Do 5dσ and 6gσ cross in NaF¹⁹⁺?

An electron in ℝ³ has H = −½Δ − 11/r_A − 9/r_B in atomic units, with A and B fixed R apart. In ξ = (r_A+r_B)/R and η = (r_B−r_A)/R, the level 5dσ has axial angular momentum m = 0, 2 nodes in ξ and 2 nodes in η, and 6gσ has m = 0, one node in ξ and 4 nodes in η (the names are those of the united atom). Are their energies E(R) ever equal?

Bounds are rounded outwards (lower ones down, upper ones up). The column "apart by at least" and the percentage come from the printed bounds.

5dσ starts from charge 20's 5d as −8 − (1056/175)R². 3sσ, 4pσ and 5dσ never cross, so at large R they end at −121/18 (n = 3 on A), −9/2 (n = 3 on B) and −121/32 (n = 4 on A), 5dσ with parabolic numbers n₁ = 2, n₂ = 1. There it is about −121/32 − 9/R + 54/(11R²).
6gσ starts from charge 20's 6g as −50/9 − (100/189)R². 2sσ, 3pσ, 4dσ, 5fσ and 6gσ never cross, so at large R they end at −121/8 (n = 2 on A), −81/8 (n = 2 on B), −121/18 (n = 3 on A), −9/2 (n = 3 on B) and −121/32 (n = 4 on A), 6gσ with parabolic numbers n₁ = 1, n₂ = 2. There it is about −121/32 − 9/R − 54/(11R²).
These series put 5dσ lower at small R and 6gσ lower at large R.

With E = −2p²/R², 2r_Ar_B(H−E) is the sum of X = −∂(ξ²−1)∂ + p²(ξ²−1) − 20Rξ on ξ > 1 and Y = −∂(1−η²)∂ + p²(1−η²) − 2Rη on |η| < 1. 5dσ pairs X's third eigenvalue α with Y's third β, and 6gσ the second with the fifth. As α + β grows with p and vanishes at the level, a level is above a trial energy exactly when its α + β > 0 there. On Laguerre and Legendre series, X and Y are diagonal plus a sum of squares. Dropping the squares beyond a cut gives exact floors under α and β, and zeroing the coefficients beyond it gives ceilings.
At R = 1.5 and p = 2.95, 5dσ has α ≤ −12 and β ≤ 11, so α + β ≤ −1; 6gσ has α ≥ −23.4 and β ≥ 24.4, so α + β ≥ 1. So 5dσ < −2(2.95/1.5)² < 6gσ.
At R = 2 and p = 3.85, 5dσ has α ≥ −14.0 and β ≥ 14.6, so α + β ≥ 0.6; 6gσ has α ≤ −28.5 and β ≤ 27.8, so α + β ≤ −0.7. So 6gσ < −2(3.85/2)² < 5dσ.
Hence they cross between 1.5 and 2. At 2, cuts at N Laguerre and L Legendre terms give:
N | L | 6gσ | 5dσ | apart by at least | time
4 | 6 | [−8.50, −7.42] | [−7.40, −7.27] | 0.02 | 20 ms
4 | 8 | [−7.641, −7.593] | [−7.316, −7.280] | 0.277 | 20 ms
5 | 10 | [−7.597, −7.596] | [−7.295, −7.294] | 0.301 | 20 ms

Bisecting [1.5, 2], with cuts that enclose each level to 1/30 of their difference before rounding:
R | 5dσ | 6gσ | lower | N, L (each the larger of the two levels')
1.8 | [−7.5755, −7.5754] | [−7.5704, −7.5702] | 5dσ | 5, 10
1.9 | [−7.44, −7.43] | [−7.60, −7.59] | 6gσ | 5, 9
1.85 | [−7.504, −7.502] | [−7.584, −7.583] | 6gσ | 5, 9
1.82 | [−7.547, −7.546] | [−7.577, −7.576] | 6gσ | 5, 9
1.81 | [−7.561, −7.560] | [−7.574, −7.573] | 6gσ | 5, 10
1.805 | [−7.5682, −7.5681] | [−7.5720, −7.5718] | 6gσ | 5, 10
A crossing lies in [1.8, 1.805], a range of 0.28%. The product RE falls as R grows, by the virial theorem, so the energy there is between 1.805×(−7.5682)/1.8 ≥ −7.590 and 1.8×(−7.5754)/1.805 ≤ −7.554, using long cuts for 5dσ's floor at 1.805 and its ceiling at 1.8.

There, uncertified, 5dσ has kinetic energy 4.93, ⟨ξ⟩ = 1.74 and ⟨η⟩ = 0.24 in its eigenfunctions of X and Y, and 6gσ has 8.12, 1.54 and −0.03, so the slopes differ by 3.19/1.80 ≈ 1.8. Both have m = 0, yet the non-crossing rule fails, because α is a further conserved quantity: about −13.1 for 5dσ and −26.4 for 6gσ.

Since RE falls, on a stretch [x, y] the difference 5dσ − 6gσ is at least (y × 5dσ's floor at y − x × 6gσ's ceiling at x)/y:
on [4.54, 5], (4.54×6.02 − 5×5.39)/5 ≥ 0.0761;
on [4.02, 4.54], (4.02×6.35 − 4.54×5.53)/4.54 ≥ 0.0926;
on [3.44, 4.02], (3.44×6.79 − 4.02×5.73)/4.02 ≥ 0.0803;
on [2.92, 3.44], (2.92×7.18 − 3.44×6.01)/3.44 ≥ 0.0846;
on [2.54, 2.92], (2.54×7.42 − 2.92×6.35)/2.92 ≥ 0.104;
on [2.29, 2.54], (2.29×7.53 − 2.54×6.68)/2.54 ≥ 0.108;
on [2.13, 2.29], (2.13×7.58 − 2.29×6.94)/2.29 ≥ 0.110;
on [2, 2.03], (2×7.59 − 2.03×7.26)/2.03 ≥ 0.217.
With one more such stretch, not shown, that excludes a crossing from 2 to 5.